Density-matrix bounds for 1,1-disilylethylene (C₂H₈Si₂) as the C1–C2 bond stretches, (8e, 8o)

The model geometry is C2v, with these bond lengths in Å: C1–C2 1.33; Si1–C2, Si2–C2 1.89; C1–H1, C1–H2 1.08; Si1–H3, Si2–H6 1.47; Si1–H4, Si1–H5, Si2–H7, Si2–H8 1.47. Angles: Si2–C2–Si1 118°, H3–Si1–C2 110°, H4–Si1–C2 109°, H1–C1–C2 123°. Dihedrals: H4–Si1–C2–Si2 60°, Si2–C2–Si1–H3 180°, C1–C2–Si1–H3 0°, H1–C1–C2–Si1 180°, H2–C1–C2–Si1 0°. From there C1–C2 is set to r = 1.1, 1.33, 1.6, 1.9, 2.3, 2.7 and 3.3 Å, the pieces moving rigidly. At each point H is the Coulomb Hamiltonian of 8 electrons in the 8 natural orbitals of a ¹A₁ CASSCF/6-31G solution, with 20 inner orbitals (9 a₁, 2 a₂, 2 b₁, 7 b₂) kept full. This finite model is defined by its integrals in double precision, and its lower bounds say nothing about the continuum.

Orbitals at 1.33 Å (C2v labels; main atomic weights):
1 (a₁): σ(C1–C2); C2 2p 39%, C1 2p 36%
2 (a₁): σ(Si1–H3, Si2–H6); H3/H6 1s 51%, Si 3p 35%
3 (b₂): σ(Si1–H3, Si2–H6); H3/H6 1s 55%, Si 3p 36%
4 (b₁): π(C1–C2); C2 2p 49%, C1 2p 48%
5 (b₁): π*(C1–C2); C1 2p 52%, C2 2p 47%
6 (a₁): σ*(Si1–H3, Si2–H6); H3/H6 1s 43%, Si 3p 30%
7 (b₂): σ*(Si1–H3, Si2–H6); H3/H6 1s 42%, Si 3p 39%
8 (a₁): σ*(C1–C2); C2 2p 25%, C1 2p 25%, C2 2s 22%

E(r) is H's lowest singlet eigenvalue, in millihartree (mEh) from −658.062 hartree. The correlation energy will mean its depth below the restricted Hartree–Fock solution of H that is reached from Φ, the closed-shell determinant of these orbitals with most weight in that state. How do the lower bounds hold up along this path, and do MP2 or coupled cluster fall below them?

Energy bounds are rounded outwards (lower ones down, upper ones up), and MP2, CCSD and CCSD(T) energies towards E. The bounds' gaps, and the percentages that follow, come from the printed numbers.

⟨H⟩ is linear in the one- and two-electron density matrices (the moments), so its minimum under conditions that every state obeys is a lower bound, here certified in interval arithmetic. The minimizing moments are called the optimum. With annihilators a, occupations n = a†a and their total N, ⟨B†B⟩ ≥ 0 for any linear combination B of monomials aa (D), a†a† (Q) or a†a (G). For aaa (T1) or a†aa (T2), the three-electron terms cancel in ⟨B†B + BB†⟩ ≥ 0. The moments are spin-invariant, and obey the sum rules ⟨X(N − 8)⟩ = ⟨XS_z⟩ = 0 for X = 1 or a†a.

Full CI gives the trial state Ψ (¹A₁), which is numerically exact, so the gaps below are the lower bounds' own slack.
r | natural occupations | weight of Φ | correlation energy | E ≤
1.1 Å | 1.99 1.98 1.98 1.96 0.04 0.02 0.02 0.01 | 0.96 | 67.3 | 38.818
1.33 Å | 1.98 1.98 1.98 1.93 0.07 0.02 0.02 0.02 | 0.94 | 84.2 | −84.568
1.6 Å | 1.98 1.98 1.96 1.85 0.15 0.04 0.02 0.02 | 0.89 | 110 | −51.926
1.9 Å | 1.98 1.98 1.92 1.71 0.29 0.08 0.02 0.02 | 0.80 | 147 | 25.159
2.3 Å | 1.98 1.98 1.78 1.42 0.58 0.22 0.02 0.02 | 0.62 | 199 | 103.220
2.7 Å | 1.98 1.98 1.52 1.18 0.82 0.48 0.02 0.02 | 0.41 | 210 | 139.304
3.3 Å | 1.98 1.98 1.22 1.05 0.95 0.78 0.02 0.02 | 0.26 | 216 | 153.394

Lower bounds, with each gap as a share of the correlation energy:
r | DQ | DQG | DQG+T1 | DQG+T1+T2
1.1 Å | −58.3 (144%) | 37.964 (1.3%) | 38.555 (0.39%) | 38.811 (0.010%)
1.33 Å | −225.7 (168%) | −86.203 (1.9%) | −85.109 (0.64%) | −84.593 (0.030%)
1.6 Å | −280 (207%) | −55.28 (3.0%) | −53.008 (0.98%) | −52.106 (0.16%)
1.9 Å | −317 (233%) | 19.36 (3.9%) | 23.495 (1.1%) | 24.635 (0.36%)
2.3 Å | −383 (244%) | 98.35 (2.4%) | 101.774 (0.73%) | 102.639 (0.29%)
2.7 Å | −424 (268%) | 134.95 (2.1%) | 138.794 (0.24%) | 139.112 (0.091%)
3.3 Å | −485 (296%) | 152.044 (0.63%) | 153.310 (0.039%) | 153.370 (0.011%)
mean seconds | 0.07 | 0.1 | 0.3 | 1.6

Next is the DQG optimum, uncertified. An eigenvalue is the least value of a condition's mean square over B with coefficients of norm 1 (– if above −10⁻⁵).
r | DQG gap | largest difference from Ψ's occupations | T1 eigenvalue | T2 eigenvalue | gap closed by T1
1.1 Å | 0.854 | 0.0021 | −0.0016 | −0.0018 | 69%
1.33 Å | 1.635 | 0.0053 | −0.0023 | −0.0034 | 67%
1.6 Å | 3.354 | 0.012 | −0.0057 | −0.0087 | 68%
1.9 Å | 5.799 | 0.0078 | −0.011 | −0.020 | 71%
2.3 Å | 4.87 | 0.011 | −0.022 | −0.033 | 70%
2.7 Å | 4.354 | 0.033 | −0.044 | −0.071 | 88%
3.3 Å | 1.350 | 0.038 | −0.053 | −0.089 | 94%

At 1.33 Å, Ψ has the leading weights |22220000⟩ 0.935, |22202000⟩ 0.031, |21120110⟩ 0.0091 (digits are occupations of that point's natural orbitals, in order). The DQG optimum violates T2, for example on orbitals 1 [σ(C1–C2)], 4 [π(C1–C2)] and 5 [π*(C1–C2)]. Take B₁ = a†₁↓a₅↓a₄↑ and B₂ = a†₁↑a₅↑a₄↑ (braces are anticommutators).
rounded mean of | Ψ | DQG
{B₁†, B₁} = (1−n₁↓)n₄↑n₅↓ + n₁↓(1−n₄↑)(1−n₅↓) = n₁↓ − n₁↓n₄↑ − n₁↓n₅↓ + n₄↑n₅↓ | 0.0026 | 0.0010
{B₂†, B₂} = (1−n₁↑)n₄↑n₅↑ + n₁↑(1−n₄↑)(1−n₅↑) | 0.0013 | 0.0009
{B₁†, B₂} = −[n₄↑ + (1−n₄↑)]a†₁↑a†₅↓a₅↑a₁↓ = −a†₁↑a†₅↓a₅↑a₁↓ | −0.0014 | −0.0019
In the last column the cross term's size exceeds the Cauchy–Schwarz limit √(0.0010×0.0009) = 0.0009. For B = B₁ + B₂, ⟨B†B + BB†⟩ = 0.0010 + 0.0009 − 2×0.0019 = −0.0019, against 0.0011 in Ψ. Alone, this 2×2 block gives E ≥ −86.156, closing 2.9% of the gap.

That optimum also violates T1, for example on orbitals 4 [π(C1–C2)], 5 [π*(C1–C2)] and 8 [σ*(C1–C2)]. Take B₁ = a₈↑a₅↑a₄↓ and B₂ = a₈↓a₅↑a₄↑.
rounded mean of | Ψ | DQG
{B₁†, B₁} = n₄↓n₅↑n₈↑ + (1−n₄↓)(1−n₅↑)(1−n₈↑) = 1 − n₄↓ − n₅↑ − n₈↑ + n₄↓n₅↑ + n₄↓n₈↑ + n₅↑n₈↑ | 0.0024 | 0.0011
{B₂†, B₂} = n₄↑n₅↑n₈↓ + (1−n₄↑)(1−n₅↑)(1−n₈↓) | 0.0010 | 0.0010
{B₁†, B₂} = [n₅↑ + (1−n₅↑)]a†₄↓a†₈↑a₈↓a₄↑ = a†₄↓a†₈↑a₈↓a₄↑ | 0.0014 | 0.0016
In the last column the cross term's size exceeds the Cauchy–Schwarz limit √(0.0011×0.0010) = 0.0010. For B = B₁ − B₂, ⟨B†B + BB†⟩ = 0.0011 + 0.0010 − 2×0.0016 = −0.0011, against 0.0006 in Ψ. Alone, this 2×2 block gives E ≥ −86.187, closing 1.0% of the gap.

At 1.9 Å, where the DQG gap is largest in mEh, Ψ has the leading weights |22220000⟩ 0.804, |22202000⟩ 0.122, |22111100⟩ 0.029. The DQG optimum violates T1, for example on orbitals 3 [σ(C1–C2)], 4 [π(C1–C2)], 5 [π*(C1–C2)] and 6 [σ*(C1–C2)]. Take B₁ = a₅↓a₄↑a₃↑ and B₂ = a₆↑a₃↓a₃↑.
rounded mean of | Ψ | DQG
{B₁†, B₁} = n₃↑n₄↑n₅↓ + (1−n₃↑)(1−n₄↑)(1−n₅↓) = 1 − n₃↑ − n₄↑ − n₅↓ + n₃↑n₄↑ + n₃↑n₅↓ + n₄↑n₅↓ | 0.001 | 0.001
{B₂†, B₂} = n₃↑n₃↓n₆↑ + (1−n₃↑)(1−n₃↓)(1−n₆↑) | 0.001 | 0.000
{B₁†, B₂} = [n₃↑ + (1−n₃↑)]a†₄↑a†₅↓a₆↑a₃↓ = a†₄↑a†₅↓a₆↑a₃↓ | −0.001 | −0.005
In the last column B₂ has a mean square of about zero, which by Cauchy–Schwarz leaves no room for such a cross term. For B = B₁ + B₂, ⟨B†B + BB†⟩ = 0.001 + 0.000 − 2×0.005 = −0.009, against 0.000 in Ψ. Alone, this 2×2 block gives E ≥ 19.95, closing 10% of the gap.

That optimum also violates T2, for example on orbitals 3 [σ(C1–C2)], 4 [π(C1–C2)], 5 [π*(C1–C2)] and 6 [σ*(C1–C2)]. Take B₁ = a†₆↓a₆↑a₅↑ and B₂ = a†₄↓a₆↑a₃↑.
rounded mean of | Ψ | DQG
{B₁†, B₁} = n₅↑n₆↑(1−n₆↓) + (1−n₅↑)(1−n₆↑)n₆↓ = n₆↓ + n₅↑n₆↑ − n₅↑n₆↓ − n₆↑n₆↓ | 0.001 | 0.000
{B₂†, B₂} = n₃↑(1−n₄↓)n₆↑ + (1−n₃↑)n₄↓(1−n₆↑) | 0.001 | 0.000
{B₁†, B₂} = [n₆↑ + (1−n₆↑)]a†₄↓a†₅↑a₆↓a₃↑ = a†₄↓a†₅↑a₆↓a₃↑ | −0.001 | −0.005
In the last column B₁ has a mean square of about zero, which by Cauchy–Schwarz leaves no room for such a cross term. For B = B₁ + B₂, ⟨B†B + BB†⟩ = 0.000 + 0.000 − 2×0.005 = −0.010, against 0.000 in Ψ. Alone, this 2×2 block gives E ≥ 19.81, closing 7.8% of the gap.

At 3.3 Å, Ψ has the leading weights |22220000⟩ 0.261, |22202000⟩ 0.227, |22111100⟩ 0.224. The DQG optimum violates T1, for example on orbitals 3 [σ(C1–C2)], 4 [π(C1–C2)], 5 [π*(C1–C2)] and 6 [σ*(C1–C2)]. Take B₁ = a₅↓a₅↑a₃↑ and B₂ = a₆↓a₅↑a₄↑.
rounded mean of | Ψ | DQG
{B₁†, B₁} = n₃↑n₅↑n₅↓ + (1−n₃↑)(1−n₅↑)(1−n₅↓) = 1 − n₃↑ − n₅↑ − n₅↓ + n₃↑n₅↑ + n₃↑n₅↓ + n₅↑n₅↓ | 0.375 | 0.476
{B₂†, B₂} = n₄↑n₅↑n₆↓ + (1−n₄↑)(1−n₅↑)(1−n₆↓) | 0.152 | 0.028
{B₁†, B₂} = [n₅↑ + (1−n₅↑)]a†₃↑a†₅↓a₆↓a₄↑ = a†₃↑a†₅↓a₆↓a₄↑ | −0.237 | −0.177
In the last column the cross term's size exceeds the Cauchy–Schwarz limit √(0.476×0.028) = 0.115. For B = B₁ + 2B₂, ⟨B†B + BB†⟩ = 0.476 + 4×0.028 − 4×0.177 = −0.120, against 0.035 in Ψ. Alone, this 2×2 block, the better of two tried, gives E ≥ 152.299, closing 19% of the gap.

MP2, CCSD (iterated from the CISD amplitudes) and CCSD(T) are floating-point values for the same H, on the restricted Hartree–Fock solution that Φ relaxes to. A value below a lower bound is marked with the first rung that shows it. A – means that the method was not run, the reference being too poor, or did not converge. Unmarked values lie above E.
r | HOMO–LUMO gap (hartree) | MP2 | CCSD | CCSD(T)
1.1 Å | 0.84 | 57.5 | 38.864 | 38.859
1.33 Å | 0.63 | −61.4 | −84.385 | −84.400
1.6 Å | 0.48 | −22.7 | −51.22 | −51.28
1.9 Å | 0.37 | 62.0 | 27.3 | 26.81
2.3 Å | 0.30 | 225.3 | 115.7 | 57.5 < DQG
2.7 Å | 0.32 | 321.3 | – | –
3.3 Å | 0.35 | 345.1 | – | –
CCSD(T) is below this H's exact energy at 2.3 Å, by at least 102.639 − 57.5 = 45.139 mEh (23% of the correlation energy).

One point's lower bound and another's upper bound enclose E(3.3 Å) − E(1.33 Å), which the trial energies put at 237.962.
conditions | at least | at most | width over that
DQG | 152.044 − (−84.568) = 236.612 | 153.394 − (−86.203) = 239.597 | 1.3%
DQG+T1 | 153.310 − (−84.568) = 237.878 | 153.394 − (−85.109) = 238.503 | 0.26%
DQG+T1+T2 | 153.370 − (−84.568) = 237.938 | 153.394 − (−84.593) = 237.987 | 0.021%
DQG proves that 1.33 Å is the lowest of these points in this orbital space, whereas DQ cannot rule out 1.6 Å, 1.9 Å, 2.3 Å, 2.7 Å or 3.3 Å.